Ground-state bootstrap of a triangle of quartic oscillators with a tail

On the whole of ℝ⁴, with ħ = 1, H = ½(p_x² + p_y² + p_z² + p_w²) + V and
  V = 0.1(x⁴ + y⁴ + z⁴ + w⁴) + [(x − y)⁴ + (y − z)⁴ + (z − w)⁴] + 2(x² − z²)².
Bound the ground energy E₀ on both sides.

Bounds, including derived ones, are rounded outwards (lower ones down, upper ones up). Widths, growth factors and percentages come from the printed numbers.

Expanded, V = 3.1x⁴ − 4x³y + 6x²y² − 4x²z² − 4xy³ + 2.1y⁴ − 4y³z + 6y²z² − 4yz³ + 4.1z⁴ − 4z³w + 6z²w² − 4zw³ + 1.1w⁴. The ground state is invariant under (x, y, z, w) → (−x, −y, −z, −w). The partial derivatives of V are
  V_x = 12.4x³ − 12x²y + 12xy² − 8xz² − 4y³
  V_y = −4x³ + 12x²y − 12xy² + 8.4y³ − 12y²z + 12yz² − 4z³
  V_z = −8x²z − 4y³ + 12y²z − 12yz² + 16.4z³ − 12z²w + 12zw² − 4w³
  V_w = −4z³ + 12z²w − 12zw² + 4.4w³
Stationarity, ⟨[H, O]⟩ = 0, gives
  O = xp_x: ⟨p_x²⟩ = 12.4⟨x⁴⟩ − 12⟨x³y⟩ + 12⟨x²y²⟩ − 8⟨x²z²⟩ − 4⟨xy³⟩
  O = yp_y: ⟨p_y²⟩ = −4⟨x³y⟩ + 12⟨x²y²⟩ − 12⟨xy³⟩ + 8.4⟨y⁴⟩ − 12⟨y³z⟩ + 12⟨y²z²⟩ − 4⟨yz³⟩
  O = zp_z: ⟨p_z²⟩ = −8⟨x²z²⟩ − 4⟨y³z⟩ + 12⟨y²z²⟩ − 12⟨yz³⟩ + 16.4⟨z⁴⟩ − 12⟨z³w⟩ + 12⟨z²w²⟩ − 4⟨zw³⟩
  O = wp_w: ⟨p_w²⟩ = −4⟨z³w⟩ + 12⟨z²w²⟩ − 12⟨zw³⟩ + 4.4⟨w⁴⟩
  O = xp_y − yp_x: −4⟨x⁴⟩ − 0.4⟨x³y⟩ − 3.6⟨xy³⟩ − 12⟨xy²z⟩ + 20⟨xyz²⟩ − 4⟨xz³⟩ + 4⟨y⁴⟩ = 0
  O = xp_z − zp_x: −20.4⟨x³z⟩ + 12⟨x²yz⟩ − 4⟨xy³⟩ − 12⟨xyz²⟩ + 24.4⟨xz³⟩ − 12⟨xz²w⟩ + 12⟨xzw²⟩ − 4⟨xw³⟩ + 4⟨y³z⟩ = 0
So E₀ = ⟨ε⟩, with ε = 9.3x⁴ − 12x³y + 18x²y² − 12x²z² − 12xy³ + 6.3y⁴ − 12y³z + 18y²z² − 12yz³ + 12.3z⁴ − 12z³w + 18z²w² − 12zw³ + 3.3w⁴.

Every state has ⟨O†O⟩ ≥ 0, and the ground state also has ⟨O†[H, O]⟩ ≥ 0, as O cannot lower its energy. For O = ∂_x + W, with a polynomial W, these are ⟨P⟩ ≥ 0 and ⟨N⟩ ≥ 0, where
  P = xV_x + W² − W_x, N = ½V_xx − 2WV_x + 0.5|∇W|², and likewise in the other variables.

From below:
  O = ∂_x + 1.4x − 0.6y − 0.1z − 0.1w: P₁ = 12.4x⁴ − 12x³y + 12x²y² − 8x²z² − 4xy³ + 1.96x² − 1.68xy − 0.28xz − 0.28xw + 0.36y² + 0.12yz + 0.12yw + 0.01z² + 0.02zw + 0.01w² − 1.4
  O = ∂_y − 0.6x + 1.8y − 0.5z − 0.1w: P₂ = −4x³y + 12x²y² − 12xy³ + 8.4y⁴ − 12y³z + 12y²z² − 4yz³ + 0.36x² − 2.16xy + 0.6xz + 0.12xw + 3.24y² − 1.8yz − 0.36yw + 0.25z² + 0.1zw + 0.01w² − 1.8
  O = ∂_z − 0.1x − 0.5y + 1.8z − 0.6w: P₃ = −8x²z² − 4y³z + 12y²z² − 12yz³ + 16.4z⁴ − 12z³w + 12z²w² − 4zw³ + 0.01x² + 0.1xy − 0.36xz + 0.12xw + 0.25y² − 1.8yz + 0.6yw + 3.24z² − 2.16zw + 0.36w² − 1.8
  O = ∂_w − 0.1x − 0.1y − 0.6z + 1.4w: P₄ = −4z³w + 12z²w² − 12zw³ + 4.4w⁴ + 0.01x² + 0.02xy + 0.12xz − 0.28xw + 0.01y² + 0.12yz − 0.28yw + 0.36z² − 1.68zw + 1.96w² − 1.4
  ε − 0.5P₁ − 0.5P₂ − 0.5P₃ − 0.5P₄ = 3.1x⁴ − 4x³y + 6x²y² − 4x²z² − 4xy³ + 2.1y⁴ − 4y³z + 6y²z² − 4yz³ + 4.1z⁴ − 4z³w + 6z²w² − 4zw³ + 1.1w⁴ − 1.17x² + 1.86xy − 0.04xz + 0.16xw − 1.93y² + 1.68yz − 0.04yw − 1.93z² + 1.86zw − 1.17w² + 3.2
This is 2.16 plus a sum of squares, whose exact Gram matrix has size 11.
Hence E₀ ≥ 2.16.

From above:
  O = ∂_x + 5.77x + 0.184y − 0.252z + 0.104w: N₅ = −143.096x⁴ + 133.9168x³y + 6.2496x³z − 2.5792x³w − 134.064x²y² − 6.048x²yz + 2.496x²yw + 92.32x²z² + 41.744xy³ + 6.048xy²z − 2.496xy²w + 2.944xyz² − 4.032xz³ + 1.664xz²w + 1.472y⁴ − 2.016y³z + 0.832y³w + 18.6x² − 12xy + 6y² − 4z² + 16.700538
  O = ∂_y + 0.184x + 4.09y − 0.028z + 0.325w: N₆ = 1.472x⁴ + 28.304x³y − 0.224x³z + 2.6x³w − 93.744x²y² + 0.672x²yz − 7.8x²yw + 95.0688xy³ + 3.744xy²z + 7.8xy²w − 4.416xyz² + 1.472xz³ − 68.712y⁴ + 98.6304y³z − 5.46y³w − 98.832y²z² + 7.8y²zw + 33.392yz³ − 7.8yz²w − 0.224z⁴ + 2.6z³w + 6x² − 12xy + 12.6y² − 12yz + 6z² + 8.4341825
  O = ∂_z − 0.252x − 0.028y + 6.18z − 0.319w: N₇ = −4.032x³z − 0.448x²yz + 98.88x²z² − 5.104x²zw − 2.016xy³ + 6.048xy²z − 6.048xyz² + 8.2656xz³ − 6.048xz²w + 6.048xzw² − 2.016xw³ − 0.224y⁴ + 50.112y³z − 2.552y³w − 148.992y²z² + 7.656y²zw + 149.2384yz³ − 8.328yz²w + 0.672yzw² − 0.224yw³ − 202.704z⁴ + 158.7832z³w − 155.976z²w² + 57.096zw³ − 2.552w⁴ − 4x² + 6y² − 12yz + 24.6z² − 12zw + 6w² + 19.1792245
  O = ∂_w + 0.104x + 0.325y − 0.319z + 2.7w: N₈ = 0.832xz³ − 2.496xz²w + 2.496xzw² − 0.9152xw³ + 2.6yz³ − 7.8yz²w + 7.8yzw² − 2.86yw³ − 2.552z⁴ + 29.256z³w − 72.456z²w² + 67.6072zw³ − 23.76w⁴ + 6z² − 12zw + 6.6w² + 3.754101
  −ε − 0.1N₅ − 0.12N₆ − 0.1N₇ − 0.19N₈ = 4.83296x⁴ − 4.78816x³y − 0.19488x³z − 0.05408x³w + 6.65568x²y² + 0.56896x²yz + 0.6864x²yw − 7.12x²z² + 0.5104x²zw − 3.381056xy³ − 1.65888xy²z − 0.6864xy²w + 0.84032xyz² − 0.75808xz³ + 0.91264xz²w − 1.07904xzw² + 0.375488xw³ + 1.82064y⁴ − 4.645248y³z + 0.8272y³w + 8.75904y²z² − 1.7016y²zw − 7.42488yz³ + 3.2508yz²w − 1.5492yzw² + 0.5658yw³ + 8.48216z⁴ − 9.74896z³w + 11.36424z²w² − 6.554968zw³ + 1.4696w⁴ − 2.18x² + 2.64xy − 2.712y² + 2.64yz − 3.92z² + 3.48zw − 1.854w² − 5.31335734
This is −8.6 plus a sum of squares, whose exact Gram matrix has size 11.
Hence E₀ ≤ 8.6.

Give weight 1 to x, y, z and w and weight 2 to each momentum. Both conditions, for all O up to a total weight, and stationarity, for products of two such O, form a semidefinite program in the moments. Its least and greatest ⟨H⟩ bound E₀, and its duals are checked exactly. The width between the bounds is relative to the zero-point energy, E₀ − min V ≈ 3.74.

constraints | free moments | lower | upper | width | seconds
⟨V⟩ with position moments only | 45 | 0 | none | — | 0.04
weight 2, without ⟨O†[H, O]⟩ ≥ 0 | 39 | 2.40 | none | — | 0.04
weight 2 (19 operators) | 39 | 2.40 | 6.49 | 1.1 | 0.08
weight 3 (55 operators) | 143 | 3.726 | 3.89 | 0.044 | 2

Trial states give E₀ ≤ 4.14 (Hartree product) and E₀ ≤ 3.740 (20 oscillator states a variable). The bootstrap's upper bound passes the first at weight 3.

With constraints left out at weight 3, each bound's distance from the opposite end of the best interval, [3.726, 3.740], grows by the factor in brackets:

restriction | lower | upper
momenta appear in no product | 3.709 (×2.2) | 5.75 (×12)
no O above weight 2 mixes variables | 3.23 (×36) | 4.86 (×6.9)
⟨O†O⟩ only to weight 2 | 2.40 (×96) | 6.31 (×16)

The same constraints bound other means. The further columns are uncertified.

mean of | certified at weight 3 | a loose optimum at weight 2, without ⟨O†[H, O]⟩ ≥ 0 | Hartree product state
x² | [0.216, 0.249] | 0.4434 | 0.19
y² | [0.234, 0.263] | 0.40 | 0.17
z² | [0.203, 0.233] | 0.42 | 0.16
w² | [0.303, 0.344] | 0.49 | 0.23
xy | [0.069, 0.094] | 0.19 | 0 within 10⁻⁴
zw | [0.086, 0.119] | 0.22 | 0 within 10⁻⁴
yw | [0.039, 0.068] | 0.13 | 0 within 10⁻⁴
x⁴ | [0.140, 0.175] | 0.3192 | 0.096
p_x² | [1.258, 1.358] | 0.71 | 1.35

The loose optimum has ⟨x⁴⟩/⟨x²⟩² = 1.62, while the true ratio is in [2.2, 3.8]. The variance of z is at least 0.203, so the dipole sum rule makes its polarizability at least 4 × 0.203² ≥ 0.164. A Gaussian with variances 0.18, 0.17, 0.15 and 0.23 gives E₀ ≤ 4.177, above the best upper bound by 12% of the zero-point energy.